Charge transfer with four strictly correlated electrons on 9 sites of a square lattice

A finite lattice model has four electrons, at most one per site. The sites are A (0,0), B (0,1), C (2,1), D (0,2), E (1,2), F (2,2), G (0,3), H (1,3), J (2,3):

  A
  B   C
  D E F
  G H J

The Coulomb pair energy 60/r is rounded to w = 60, 42, 30, 27, 21, 20, 19, 17 at squared distances r² = 1, 2, 4, 5, 8, 9, 10, 13. For 0 ≤ x ≤ 0.8 the mean occupations are ρ = A 0.1, B 0.4, C 0.35, D 0.65, E 1 − x, F 0.5, G 0.3, H 0.5, J 0.2 + x. A plan is a mixture of configurations (lists of occupied sites) with these means, and V(x) is the least mean repulsion of any plan.

The pair energies are
   B  C  D  E  F  G  H  J
A 60 27 30 27 21 20 19 17
B    30 60 42 27 30 27 21
C       27 42 60 21 27 30
D          60 30 60 42 27
E             60 42 60 42
F                27 42 60
G                   60 30
H                      60

Lower bounds. For a potential u on the sites, let c be the least of repulsion minus summed u over the 126 configurations. Averaging over a plan gives V(x) ≥ c + Σ u_i ρ_i(x), a line of slope u_J − u_E. Each u below is optimal at the stated x, and a configuration that attains c is in brackets.
1. At x = 0, u = (0, 49, 25, 85, 115, 61, 40, 70, 40) has c = 203 − 240 = −37 (ADEJ) and Σuρ = 284.1 − 75x, so V ≥ 247.1 − 75x.
2. At x = 0.8, u = (0, 40, 31, 64, 91, 79, 34, 76, 77) has c = 184 − 219 = −35 (ADFH) and Σuρ = 262.55 − 14x, so V ≥ 227.55 − 14x.
3. Lines 1 and 2 cross at x ≈ 0.32, where u = (0, 44, 44, 80, 110, 95, 59, 92, 77) has c = 184 − 267 = −83 (ADFH) and Σuρ = 321.6 − 33x, so V ≥ 238.6 − 33x.
4. Lines 1 and 3 cross at x ≈ 0.20, where u = (0, 44, 44, 80, 110, 80, 59, 89, 59) has c = 184 − 249 = −65 (ADFH) and Σuρ = 309 − 51x, so V ≥ 244 − 51x.
5. Lines 2 and 3 cross at x ≈ 0.58, where u = (0, 44, 44, 74, 104, 92, 53, 89, 77) has c = 184 − 255 = −71 (ADFH) and Σuρ = 306.9 − 27x, so V ≥ 235.9 − 27x.
6. Lines 1 and 4 cross at x ≈ 0.13, where u = (0, 44, 25, 80, 110, 61, 40, 70, 40) has c = 203 − 230 = −27 (ADEJ) and Σuρ = 273.85 − 70x, so V ≥ 246.85 − 70x.
7. Lines 2 and 5 cross at x ≈ 0.64, where u = (0, 44, 38, 68, 98, 86, 41, 83, 77) has c = 184 − 237 = −53 (ADFH) and Σuρ = 285.3 − 21x, so V ≥ 232.3 − 21x.
8. Lines 2 and 7 cross at x ≈ 0.68, where u = (0, 44, 35, 68, 95, 83, 38, 80, 77) has c = 184 − 231 = −47 (ADFH) and Σuρ = 277.35 − 18x, so V ≥ 230.35 − 18x.

Upper bounds. At both ends, and wherever the highest line changes, a plan attains it:
x = 0: 0.3 BEFG + 0.3 CDEH + 0.15 DEFH + 0.1 ADEJ + 0.05 BDEJ + 0.05 BEFH + 0.05 CDEJ costs 0.3·228 + 0.3·258 + 0.15·294 + 0.1·203 + 0.05·252 + 0.05·258 + 0.05·228 = 247.1.
Lines 1 and 6, x = 0.25/5 = 0.05: 0.25 BEFG + 0.25 CDEH + 0.15 DEFH + 0.1 ADEJ + 0.1 CDEJ + 0.05 BDFH + 0.05 BEFH + 0.05 BEGJ costs 0.25·228 + 0.25·258 + 0.15·294 + 0.1·203 + 0.1·228 + 0.05·228 + 0.05·258 + 0.05·207 = 243.35.
Lines 6 and 4, x = 2.85/19 = 0.15: 0.2 CDEJ + 0.15 BEFG + 0.15 BEGJ + 0.15 CDEH + 0.15 DEFH + 0.1 ADFH + 0.05 BDFH + 0.05 BEFH costs 0.2·228 + 0.15·228 + 0.15·207 + 0.15·258 + 0.15·294 + 0.1·184 + 0.05·228 + 0.05·258 = 236.35.
Lines 4 and 3, x = 5.4/18 = 0.3: 0.2 BDFH + 0.2 CDEJ + 0.15 BEGJ + 0.15 CEGJ + 0.15 DEFH + 0.1 ADFH + 0.05 BEFH costs 0.2·228 + 0.2·228 + 0.15·207 + 0.15·207 + 0.15·294 + 0.1·184 + 0.05·258 = 228.7.
Lines 3 and 5, x = 2.7/6 = 0.45: 0.2 BDFH + 0.2 CDEJ + 0.15 BEGJ + 0.15 CEGJ + 0.15 DFHJ + 0.1 ADFH + 0.05 BEFH costs 0.2·228 + 0.2·228 + 0.15·207 + 0.15·207 + 0.15·261 + 0.1·184 + 0.05·258 = 223.75.
Lines 5 and 7, x = 3.6/6 = 0.6: 0.2 CDEJ + 0.15 BEGJ + 0.15 BFGJ + 0.15 CDHJ + 0.15 DFHJ + 0.1 ADFH + 0.05 BDFH + 0.05 BEFH costs 0.2·228 + 0.15·207 + 0.15·195 + 0.15·213 + 0.15·261 + 0.1·184 + 0.05·228 + 0.05·258 = 219.7.
Lines 7 and 8, x = 1.95/3 = 0.65: 0.2 CDHJ + 0.15 BEGJ + 0.15 BFGJ + 0.15 CDEJ + 0.15 DFHJ + 0.1 ADFH + 0.05 BDFH + 0.05 BEFJ costs 0.2·213 + 0.15·207 + 0.15·195 + 0.15·228 + 0.15·261 + 0.1·184 + 0.05·228 + 0.05·252 = 218.65.
Lines 8 and 2, x = 2.8/4 = 0.7: 0.25 CDHJ + 0.15 BEGJ + 0.15 BFGJ + 0.15 DFHJ + 0.1 ADFH + 0.1 CDEJ + 0.05 BDFJ + 0.05 BEFJ costs 0.25·213 + 0.15·207 + 0.15·195 + 0.15·261 + 0.1·184 + 0.1·228 + 0.05·225 + 0.05·252 = 217.75.
x = 0.8: 0.35 CDHJ + 0.15 BEGJ + 0.15 BFGJ + 0.15 DFHJ + 0.1 ADFJ + 0.05 BDFJ + 0.05 BEFJ costs 0.35·213 + 0.15·207 + 0.15·195 + 0.15·261 + 0.1·185 + 0.05·225 + 0.05·252 = 216.35.
Mixing neighbouring plans attains it in between, so V is exact throughout. Its greatest sag below its end-to-end chord is 6.87, and relative to that the largest gap was 72% with 2 lines, 26% with 3, 11% with 4, 5.8% with 5, 3.7% with 6 and 1.2% with 7.

At a kink two potentials are optimal, so their difference stops a combination of counts n from fluctuating:
x | slope | in every optimal plan
0.05 | −75 → −70 | n(BDE) = 2
0.15 | −70 → −51 | n(ABDE) = 2
0.3 | −51 → −33 | 6n(J) + 5n(F) + n(H) = 6, and also n(FJ) = 1
0.45 | −33 → −27 | 2n(DEG) + n(FH) = 4
0.6 | −27 → −21 | n(ABJ) − n(G) = 1
0.65 | −21 → −18 | n(ABDJ) = 2
0.7 | −18 → −14 | n(AJ) = 1
For any bias b between −70 and −51, V(x) − bx is least at x = 0.15.